11 + 3 + 1 unequal charges on the sphere S⁴ with the Yukawa repulsion exp(−2r)/r

15 classical particles lie on the unit sphere in ℝ⁵: 11 of kind A with charge q = 1, 3 of kind B with charge q = 3 and 1 of kind C with charge q = 6. A pair at chord distance r has the energy qq′ times exp(−2r)/r. Enclose the lowest total energy E₀.

Bounds are rounded outwards (lower ones down, upper ones up). Unless stated otherwise, gaps come from the printed bounds, and shares of the gap are rounded so that they add up.

Write exp(−2r)/r as f(t), with t = x·y = 1 − r²/2. The zonal polynomials of S⁴ are P₁ = t, P₂ = (5t² − 1)/4, P₃ = (7t³ − 3t)/4, P₄ = (21t⁴ − 14t² + 1)/8, … By the addition theorem, Σ_ij z_i z_j P_k(t_ij) ≥ 0 for any weights z.

First take z = q. Then any h = Σ c_k P_k ≤ f with c₁, c₂, … ≥ 0 gives E₀ ≥ [676c₀ − 74h(1)]/2, as Σq = 26 and Σq² = 74. That is the Delsarte–Yudin problem for M = 338/37 ≈ 9.135 equal particles. If their low multipoles vanished, a particle's partners would have Σ t^j = M⟨t^j⟩ − 1, with the uniform average ⟨t^j⟩, that is −1, 0.827, −1, … The best h of degree m touches f at the nodes t of their Gauss or Radau rule, with weights w, and proves 37 Σ w f. The table uses the unrounded t and w.
m | t (w) | f(t) | lower bound
1 | −0.123 (8.14) | 0.03331 | 10.02
2 | −1 (0.82), −0.024 (7.31) | 0.009158, 0.03991 | 11.07

A single h touches f at the same t for all pairs, whatever their charges. Instead give pairs of the kinds a and b their own h_ab = c_ab + Σ G_k[a, b] P_k ≤ f. If the matrices G_k are positive semidefinite, each multipole term T_k = ½ Σ_ij q_i q_j G_k[a_i, a_j] P_k(t_ij) is nonnegative, and E is a constant plus Σ_pairs qq′(f − h_ab) + Σ T_k. A certificate of degree 3, checked in interval arithmetic, is
h_AA = 0.066425 + 0.13106 P₁ + 0.11752 P₂ + 0.05994 P₃
h_AB = 0.060466 + 0.10329 P₁ + 0.07554 P₂ + 0.02624 P₃
h_AC = 0.051587 + 0.07822 P₁ + 0.03968 P₂ + 0.00389 P₃
h_BB = 0.053523 + 0.08144 P₁ + 0.04857 P₂ + 0.0115 P₃
h_BC = 0.046294 + 0.06166 P₁ + 0.0255 P₂ + 0.0017 P₃
The lone C has no pair of its own, and G_k[C, C] = 0.04669, 0.01341, 0.00026. The G_k pass an exact positivity test, with determinants 4.4×10⁻¹², 1.7×10⁻¹¹, 5.3×10⁻¹². The constant is qq′c_ab for each pair, less ½q² Σ_k G_k[a, a] for each particle:
E₀ ≥ 55 × 0.066425 + 99 × 0.060466 + 66 × 0.051587 + 27 × 0.053523 + 54 × 0.046294 − 5.5 × 0.30852 − 13.5 × 0.14151 − 18 × 0.06036 = 12.295523.

Semidefinite programs give the best certificates. The middle columns are the dual optimum's nearest shell with at least 0.05 partners, as t (partners), and are uncertified.
degree | A around A | A around B | A around C | B around B | B around C | lower bound | seconds
1 | 0.014 (10) | −0.065 (11) | −0.172 (11) | −0.15 (2) | −0.262 (3) | 10.31 | 0.09
2 | 0.207 (8.48) | 0.071 (9.38) | −0.11 (10.4) | −0.082 (2) | −0.284 (3) | 11.743 | 0.1
3 | 0.354 (5.55) | 0.095 (10.25) | −0.053 (9.62) | −0.139 (1.35) | −0.239 (3) | 12.297 | 0.2
4 | 0.33 (5.39) | 0.122 (9.57) | −0.04 (11) | −0.097 (1.76) | −0.23 (2.17) | 12.3340 | 0.2
7 | 0.33 (5.39) | 0.122 (9.58) | −0.04 (11) | −0.097 (1.76) | −0.23 (2.17) | 12.3340 | 0.4
14 | 0.33 (5.39) | 0.122 (9.57) | −0.04 (11) | −0.097 (1.76) | −0.23 (2.17) | 12.3340 | 0.6

The best of 800 numerical descents has its nearest pairs in these ranges (up to four in a row).
pairs | t (partners) | energy of all such pairs
A around A | 0.46 to 0.23 (5.09), 0.12 (0.36), −0.03 (0.36), −0.22 (0.36) | 3.12111
A around B | 0.21 to 0.02 (9), −0.73 to −0.75 (2) | 4.45382
A around C | −0.01 (6), −0.08 to −0.09 (5) | 2.53605
B around B | 0.01 to 0.005 (1.33), −0.16 (0.67) | 1.03883
B around C | −0.17 (2), −0.97 (1) | 1.27971
So 12.3340 ≤ E₀ ≤ 12.4296. Relative to the upper bound, the gap is 11% with a single h of degree 2, and with matrices 17% at degree 1, 5.5% at 2, 1.1% at 3, 0.77% at 4, 0.77% at 7 and 0.77% at 14.

From unrounded values, the last gap comes from f − h on AA pairs (30%), T₄ (28%), f − h on AB pairs (16%), f − h on BC pairs (10%) and other terms, each no larger (16% in all). In the degree-14 certificate, the top eigenvectors of G₁, G₂, …, times the charges, weight a C 3.52, 1.95, 0.21, −1.05 times as much as an A, against the charge ratio 6.